Choosing moments to bound the energy of a seven-site cluster with 14 bonds in the Hubbard model

The seven sites have one orbital each, and the 14 bonds are 1–2–3–4–5–6, 1–4, 1–5, 1–6, 1–7, 2–4, 2–6, 3–5, 3–6 and 3–7. The Hamiltonian is H = −t Σ hᵢⱼ + U Σ nᵢ↑nᵢ↓, where hᵢⱼ = Σσ (c†ᵢσ cⱼσ + h.c.) hops along a bond. Here t = 1 and U = 2, so energies are in units of t.

E₀ is the lowest energy of this finite lattice model with four electrons. Which of 12 families of constraints raise a lower bound on it most?

Bounds are rounded outwards (lower ones down, upper ones up). Unless stated otherwise, gaps and percentages come from the printed numbers.

The one-electron levels are −4.169, −0.377, 0 (three times), 2 and 2.546, so four free electrons close a shell below a gap of 0.377, at a total of −9.09. With the interaction, the best determinant found, with Sᶻ = 1, gives E₀ ≤ −8.0064, and a Lanczos vector of spin 1 over 441 determinants gives E₀ ≤ −8.0837. Their difference, 0.0773, serves as the correlation energy.

A ground state makes the matrix ⟨A†B⟩ positive semidefinite for A, B in any list of operators, and has ⟨A†(Σnᵢ − 4)⟩ = 0, so the least ⟨H⟩ under these conditions is a lower bound. The first list has 1, cᵢσ, nᵢ, nᵢ↑nᵢ↓, cᵢ↑cᵢ↓, the spins Sᵢ and their adjoints. Averaging over spin rotations and the 16 permutations of the sites that preserve H leaves 45 unknown moments, and the bound is −8.8008. No state has the optimal moments found. They make site 7 empty, single and double with probabilities p₀ = 0.000, p₁ = 1.000 and p₂ = 0.000, for which Cauchy–Schwarz limits √(⟨h₁₇⟩² + ⟨h₃₇⟩²) to √(8p₁)(√p₀ + √p₂) = 0.00, yet they have √(0.772² + 0.772²) = 1.09.

At site 2 the equations of motion are
  [c₂↑, H] = −c₁↑ − c₃↑ − c₄↑ − c₆↑ + 2n₂↓c₂↑,
  [n₂↓c₂↑, H] = 2n₂↓c₂↑ − (n₂↓c₁↑ − S⁻₂c₁↓ + c†₁↓c₂↑c₂↓) − (n₂↓c₃↑ − S⁻₂c₃↓ + c†₃↓c₂↑c₂↓) − (n₂↓c₄↑ − S⁻₂c₄↓ + c†₄↓c₂↑c₂↓) − (n₂↓c₆↑ − S⁻₂c₆↓ + c†₆↓c₂↑c₂↓).
They suggest some of these 12 candidates, each taken together with adjoints, spin-rotated images and i ↔ j:
- Hubbard operators: nᵢ↓cᵢ↑ on the 7 sites
- bond hops: c†ᵢσ cⱼσ′ on the 14 bonds
- bond pairs: cᵢσ cⱼσ′ on the 14 bonds
- spin-dressed electrons: Sᶻᵢcⱼ↑ + S⁻ᵢcⱼ↓ on the 14 bonds
- charge-dressed electrons: nᵢcⱼ↑ on the 14 bonds
- pair-dressed holes: c†ⱼ↓cᵢ↑cᵢ↓ on the 14 bonds
- assisted hops: Σσ (nᵢ,−σ − ½)c†ᵢσ cⱼσ on the 14 bonds
- spin-dressed Hubbard operators: Sᶻᵢ(nⱼ↓ − ½)cⱼ↑ + S⁻ᵢ(nⱼ↑ − ½)cⱼ↓ on the 14 bonds
- distant spin dressings: Sᶻᵢcₖ↑ + S⁻ᵢcₖ↓ on the 7 pairs i, k two bonds apart
- distant pair dressings: c†ₖ↓cᵢ↑cᵢ↓ on the 7 pairs i, k two bonds apart
- two-site density matrices: ρ ⪰ 0 on the 14 bonds
- three-site density matrices: ρ ⪰ 0 on the 29 connected triples

Each round tries every candidate left. The table gives the share of the remaining gap that it closes, and the best is kept. A row ends when its family is kept. We stop after six rounds. Figures for sets whose bounds aren't printed use unrounded values.

candidate | round 1 | round 2 | round 3 | round 4 | round 5 | round 6
Hubbard operators | 37%
bond hops | 9% | 3% | 0.1% | 0.3% | 1% | 10%
bond pairs | 5% | 0% | 0% | <0.1% | 0.5% | 20%
spin-dressed electrons | 0% | 68%
charge-dressed electrons | 5% | 22% | 26% | 21%
pair-dressed holes | 16% | 2% | 3% | 2% | 6% | 43%
assisted hops | 9% | 3% | 0% | 0.1% | 0.3% | 4%
spin-dressed Hubbard operators | 0% | 9% | 3% | 4% | 9% | 13%
distant spin dressings | 0% | 57% | 60%
distant pair dressings | 3% | 15% | 7% | 9% | 26%
two-site density matrices | 10% | 14% | 0% | 0.2% | 0% | 0%
three-site density matrices | 15% | 54% | 20% | 5% | 13% | 45%

round | added | moments | largest block | seconds for the kept set | E₀ ≥ | gap/correlation energy
1 | Hubbard operators | 60 | 6 | 0.03 | −8.5352 | 584%
2 | spin-dressed electrons | 128 | 12 | 0.1 | −8.2289 | 188%
3 | distant spin dressings | 179 | 16 | 0.1 | −8.1423 | 76%
4 | charge-dressed electrons | 279 | 22 | 0.3 | −8.1302 | 60%
5 | distant pair dressings | 363 | 26 | 0.4 | −8.1183 | 45%
6 | three-site density matrices | 518 | 26 | 0.7 | −8.1029 | 25%

The spin-dressed electrons work together with the Hubbard operators: they raise the bound by under 0.001 in round 1, but by 0.3063 in round 2. Once the spin-dressed electrons are in, the gain from three-site density matrices falls from 0.242 to 0.029. Leaving one family out of the final set multiplies its gap by 18 (Hubbard operators), 3.8 (spin-dressed electrons), 2.8 (distant spin dressings), 1.62 (charge-dressed electrons), 2.1 (distant pair dressings) and 1.80 (three-site density matrices).

Here are some uncertified moments of the optima found, beside the symmetry-averaged trial state's. Spin correlations are left out where the energy needn't fix them yet.

moment | round 1 | round 2 | round 6 | trial state
⟨n₁⟩ | 0.527 | 0.504 | 0.440 | 0.390
⟨n₂⟩ | 0.506 | 0.533 | 0.567 | 0.588
⟨n₇⟩ | 0.920 | 0.861 | 0.854 | 0.866
⟨n₁↑n₁↓⟩ | 0.019 | 0.030 | 0.031 | 0.027
⟨n₂↑n₂↓⟩ | 0.015 | 0.029 | 0.042 | 0.047
⟨n₇↑n₇↓⟩ | 0.007 | 0.020 | 0.021 | 0.022
⟨h₁₂⟩ | 0.571 | 0.586 | 0.591 | 0.596
⟨h₁₇⟩ | 0.671 | 0.595 | 0.592 | 0.588
⟨h₂₄⟩ | 0.707 | 0.686 | 0.673 | 0.667
⟨S₁·S₂⟩ | – | −0.069 | −0.043 | −0.036
⟨S₁·S₇⟩ | – | −0.028 | −0.030 | −0.034
⟨S₂·S₄⟩ | – | −0.096 | −0.050 | −0.046

The mean occupations per one-electron orbital, each rounded on its own, are:

level | round 1 | round 2 | round 6 | trial state
−4.169 | 1.997 | 1.977 | 1.980 | 1.981
−0.377 | 1.115 | 1.013 | 0.990 | 0.998
0.000 | 0.296 | 0.336 | 0.340 | 0.336
2.000 | 0.000 | 0.000 | 0.006 | 0.008
2.546 | 0.001 | 0.001 | 0.005 | 0.004

With the multipliers checked in interval arithmetic, the families kept give −8.1029 ≤ E₀ ≤ −8.0837. For other values of U, here is the bracket with the first list and Hubbard operators, and the share of it that one more family closes.

U | −8 | −2 | 1 | 4 | 8 | 16
E₀ ≤ | −19.568 | −11.136 | −8.371 | −7.641 | −7.098 | −6.601
E₀ ≥ | −20.415 | −11.442 | −8.644 | −8.344 | −8.035 | −7.624
bond hops | 0% | 0% | 3% | 2% | 1% | 0.1%
bond pairs | 0% | 0% | 0% | 0% | 0% | 0%
spin-dressed electrons | 5% | 25% | 70% | 62% | 55% | 47%
charge-dressed electrons | 31% | 54% | 22% | 21% | 20% | 16%
pair-dressed holes | 9% | 18% | 2% | 3% | 3% | 3%
assisted hops | 0% | 2% | 4% | 3% | 3% | 4%
spin-dressed Hubbard operators | 2% | 9% | 9% | 10% | 13% | 20%
distant spin dressings | 30% | 57% | 54% | 56% | 55% | 50%
distant pair dressings | 21% | 42% | 16% | 12% | 8% | 5%
two-site density matrices | 0.3% | 8% | 11% | 16% | 17% | 18%
three-site density matrices | 68% | 75% | 52% | 53% | 52% | 47%